An image state above a polarizable sheet in a pressing field

A sheet with screening length r₀ = 400 gives v = 0.25/z − 0.25∫₀^∞ e^(−t) dt/(z + 200t). In atomic units H = −½ d²/dz² + V on the continuum z > 0, with a hard wall at 0 and V = −v + 0.0001z. Enclose E, the second level.

Bounds are rounded outwards (lower ones down, upper ones up), and coefficients so as to raise the parabola. Gaps and percentages come from the printed numbers.

Near 0, v ≈ 0.25/z − 0.00125 ln(112.3/z), and far out v ≈ 50/z² − 20000/z³. Since V ≥ −0.25/z, the Coulomb level with one node, n = 2, gives E ≥ −0.25²/(2·2²) = −1/128. V is concave in z², so it lies below the parabola −0.006527 + 0.000003976z² that touches at z = 35. Its frequency is ω = √0.000007952, so E ≤ −0.006527 + 3.5ω ≤ 0.003343.

Some values, each from the unrounded v:
z | z·v | V | parabola
0.7 | 0.246 | −0.351 | −0.00653
2 | 0.240 | −0.120 | −0.00651
6 | 0.227 | −0.0373 | −0.00638
10 | 0.218 | −0.0208 | −0.00613
20 | 0.200 | −0.00798 | −0.00494
30 | 0.186 | −0.00321 | −0.00295
60 | 0.158 | 0.00336 | 0.00779
100 | 0.135 | 0.00865 | 0.0332

Temple's E ≥ ⟨H⟩ − variance/(ρ − ⟨H⟩) needs a floor ρ under all but two levels. Counting nodes in a staircase below V gives ρ = 0.00287.

Lehmann's and Ritz's bounds from z (1 + (α − 0.25)z)exp(−αz), with a geometric sequence of α chosen afresh in each row. The moments (uncertified) are Ritz's, and the variance is that of the mixture with the highest Temple bound. Gaps are relative to the last ⟨v⟩.
functions | first α | ratio | ⟨z⟩ | ⟨v⟩ | variance | lower | upper | gap/⟨v⟩ | seconds, given the α
2 | 0.12 | 1.2 | 24.5 | 0.0125 | 4.2e-7 | −0.002988 | −0.002910 | 0.0055 | 0.02
3 | 0.15 | 1.2 | 22.6 | 0.0143 | 6.1e-9 | −0.0029830 | −0.0029819 | 7.7e-5 | 0.02
4 | 0.1 | 1.3 | 22.6 | 0.0143 | 2.8e-8 | −0.0029845 | −0.0029814 | 2.2e-4 | 0.02
6 | 0.08 | 1.3 | 22.5 | 0.0143 | 3.9e-9 | −0.00298266 | −0.00298235 | 2.2e-5 | 0.03
9 | 0.09 | 1.3 | 22.5 | 0.0143 | 4.2e-10 | −0.002982389 | −0.002982360 | 2.0e-6 | 0.04
13 | 0.05 | 1.3 | 22.5 | 0.0143 | 1.2e-11 | −0.0029823674 | −0.0029823653 | 1.5e-7 | 0.05

So −0.0029823674 ≤ E ≤ −0.0029823653. Half of the variance comes from z < 38 with two functions, and from z < 0.43 with 13. Relative to ⟨v⟩, the earlier lower bound falls short of the best upper one by 34% (Coulomb).

Varying the pressing field:
the pressing field | parabola | lower | upper
0.000035 | 0.000811 | −0.004497 | −0.004496
0.00007 | 0.002236 | −0.003668 | −0.003667
0.0001 | 0.003343 | −0.002983 | −0.002982
0.00014 | 0.00471 | −0.002098 | −0.002097
0.00028 | 0.008929 | 0.000805 | 0.000806